A correlation in the three-state Potts antiferromagnet on the kagome lattice with two types of bond

The infinite kagome lattice has sites A, B and C in each cell (x,y). With a bare letter meaning cell 0, the bonds of type 1 are the translates of A–B, A–B(−1,0), A–C and A–C(0,−1); those of type 2 are the translates of B–C and B–C(1,−1). Each site has one of the colours a, b, c, and δᵢⱼ is 1 for equal colours and 0 otherwise. The Boltzmann weight has a factor (3/5)^δᵢⱼ for each bond of type 1 and (1/2)^δᵢⱼ for each bond of type 2. Bound ⟨δᵢⱼ⟩ on sites A and B(−1,0), averaged over the lattice's symmetries, in any periodic Gibbs state.

Bounds are rounded outwards (lower ones down, upper ones up), and the gaps between them come from the printed numbers.

Averaging over lattice symmetries and permuting the colours keeps a state Gibbs. In a Gibbs state any finite set of free sites has Boltzmann probabilities given its boundary (the Dobrushin–Lanford–Ruelle equations), but the boundary's distribution is unknown. So any quantity's average lies between its least and greatest conditional mean, and terms that average to zero by symmetry may be added to it first. The tables give these conditional means, with one boundary state for each distinct row of means, and in each ⟨X⟩ is the wanted average.

Let site 0 = B be free, with the boundary 1 = A, 2 = A(1,0), 3 = C, 4 = C(1,−1). Take X = (δ₀₁ + δ₀₂)/2 and Y = (δ₁₃ + δ₂₄)/2. By symmetry ⟨X⟩ = ⟨Y⟩.
boundary | odds a:b:c | X | Y | X − (1/7)(X − Y) | X − (2/13)(X − Y)
aaaa | 9:100:100 | 9/209 | 1 | 0.180 | 0.190
aaab | 9:25:50 | 3/28 | 1/2 | 0.163 | 0.168
aabb | 36:25:100 | 36/161 | 0 | 0.192 | 0.189
aabc | 18:25:25 | 9/34 | 0 | 0.227 | 0.224
abaa | 3:12:20 | 3/14 | 1/2 | 0.255 | 0.258
abab | 3:3:10 | 3/16 | 1 | 0.304 | 0.313
abac | 3:6:5 | 9/28 | 1/2 | 0.347 | 0.349
abba | 3:3:10 | 3/16 | 0 | 9/56 | 0.159
abbc | 6:3:5 | 9/28 | 0 | 0.276 | 0.272
abcc | 12:12:5 | 12/29 | 0 | 0.355 | 132/377
X − (1/7)(X − Y) is least at abba, so ⟨X⟩ ≥ 9/56. X − (2/13)(X − Y) is greatest at abcc, so ⟨X⟩ ≤ 132/377.

Let site 0 = A be free, with the boundary 1 = B, 2 = B(−1,0), 3 = C, 4 = C(0,−1). Take X = (δ₀₁ + δ₀₂ + δ₀₃ + δ₀₄)/4.
boundary | odds a:b:c | X
aaaa | 81:625:625 | 81/1331
aaab | 27:75:125 | 39/227
aabb | 9:9:25 | 9/43
aabc | 3:5:5 | 4/13
X is least at aaaa, so ⟨X⟩ ≥ 81/1331. X is greatest at aabc, so ⟨X⟩ ≤ 4/13.

Let sites 0 = B(−1,0) and 1 = A be free, with the boundary 2 = A(−1,0), 3 = C(−1,0), 4 = C(0,−1), 5 = B, 6 = C. Take X = δ₀₁, Y = δ₁₄, V = δ₀₃ and W = (δ₀₄ + δ₅₆)/2. By symmetry ⟨X⟩ = ⟨Y⟩ and ⟨V⟩ = ⟨W⟩.
boundary | X | Y | V | W | X + (1/18)(X − Y) − (2/29)(V − W) | X − (5/19)(X − Y) + (1/18)(V − W)
aaaaa | 0.309 | 0.114 | 0.081 | 0.540 | 0.351 | 0.232
aaaab | 0.279 | 0.212 | 0.077 | 0.038 | 0.280 | 0.264
aaabb | 0.2394 | 0.3451 | 0.0710 | 0.5355 | 0.266 | 0.241
aaabc | 3/13 | 209/559 | 3/43 | 3/86 | 0.220 | 0.270
aabaa | 0.285 | 0.324 | 0.184 | 0.645 | 0.315 | 0.270
aabab | 102/373 | 72/373 | 129/746 | 0.152 | 0.276 | 0.253
aabac | 3/13 | 40/117 | 1/6 | 5/36 | 0.223 | 0.262
aabbb | 0.247 | 0.101 | 0.159 | 0.655 | 0.289 | 0.181
aabbc | 9/43 | 8/43 | 13/86 | 0.147 | 0.2103 | 0.203
aabcc | 24/131 | 40/131 | 39/262 | 0.6368 | 0.21007 | 0.188
abaaa | 0.279 | 0.108 | 0.270 | 0.595 | 0.311 | 0.216
abaab | 0.285 | 0.204 | 0.290 | 0.092 | 0.276 | 0.275
abaac | 0.238 | 0.199 | 0.256 | 0.089 | 0.229 | 0.237
ababb | 102/373 | 126/373 | 227/746 | 0.586 | 0.289 | 0.275
ababc | 3/13 | 14/39 | 5/18 | 1/12 | 0.2102 | 0.27531
abacc | 78/389 | 126/389 | 195/778 | 0.583 | 0.217 | 0.215
abbaa | 0.2661 | 0.3410 | 0.1396 | 0.5698 | 0.292 | 0.262
abbab | 0.286 | 0.207 | 0.149 | 0.075 | 0.285 | 0.269
abbac | 3/13 | 175/481 | 5/37 | 5/74 | 0.219 | 0.270
abbbb | 0.289 | 21/191 | 0.155 | 0.577 | 0.328 | 0.218
abbbc | 0.2489 | 63/311 | 0.1460 | 0.0730 | 0.246 | 0.241
abbcc | 9/43 | 0.330 | 5/37 | 21/37 | 0.232 | 0.217
abcaa | 0.223 | 0.308 | 0.286 | 0.658 | 0.244 | 0.225
abcab | 3/13 | 35/104 | 5/16 | 5/32 | 0.214 | 0.267
abcac | 39/170 | 63/340 | 39/136 | 0.167 | 0.224 | 0.224
abcbb | 81/338 | 105/338 | 227/676 | 0.659 | 0.258 | 0.240
abcbc | 81/338 | 63/338 | 215/676 | 0.168 | 0.232 | 0.234
abccc | 151/638 | 63/638 | 0.296 | 469/696 | 0.270 | 0.179
X + (1/18)(X − Y) − (2/29)(V − W) is least at aabcc, so ⟨X⟩ ≥ 0.2100. X − (5/19)(X − Y) + (1/18)(V − W) is greatest at ababc, so ⟨X⟩ ≤ 0.2754.

Using every such identity gives a linear program for the boundary states' probabilities. Each row below adds one set of free sites, which replaces any that it contains. Gaps are relative to |⟨δᵢⱼ⟩ − 1/3|, the distance from random states, which is 0.0864 at the last row's midpoint.
region added | unknowns | ⟨δᵢⱼ⟩ ≥ | ⟨δᵢⱼ⟩ ≤ | gap | time
each single site | 18 | 0.177 | 0.308 | 152% | <0.01 s
B(−1,0), A | 41 | 0.225 | 0.269 | 51% | 0.01 s
B, C | 66 | 0.230 | 0.269 | 45% | 0.02 s
A, B, A(1,0) | 95 | 0.233 | 0.260 | 31% | 0.03 s
B(−1,0), A, B | 165 | 0.236 | 0.259 | 27% | 0.06 s
B(−1,0), A, C, A(0,1) | 460 | 0.2431 | 0.2511 | 9.3% | 0.7 s
B(0,−1), C(0,−1), A(1,−1), A, B | 800 | 0.2448 | 0.2491 | 5.0% | 4 s
B(0,−1), C(0,−1), A(1,−1), C(1,−1), A, B | 479 | 0.2448 | 0.2491 | 5.0% | 1 s

In row 5, the range is [0.205, 0.282] from one region and its own symmetries alone, the same with identities between single sites and [0.236, 0.259] with those between pairs. With the weight (3/5)^(δᵢⱼ) changed to w^(δᵢⱼ), row 5 gives [0.110, 0.161] at w = 1/4, [0.172, 0.205] at w = 2/5, [0.276, 0.291] at w = 3/4 and [0.297, 0.307] at w = 5/6.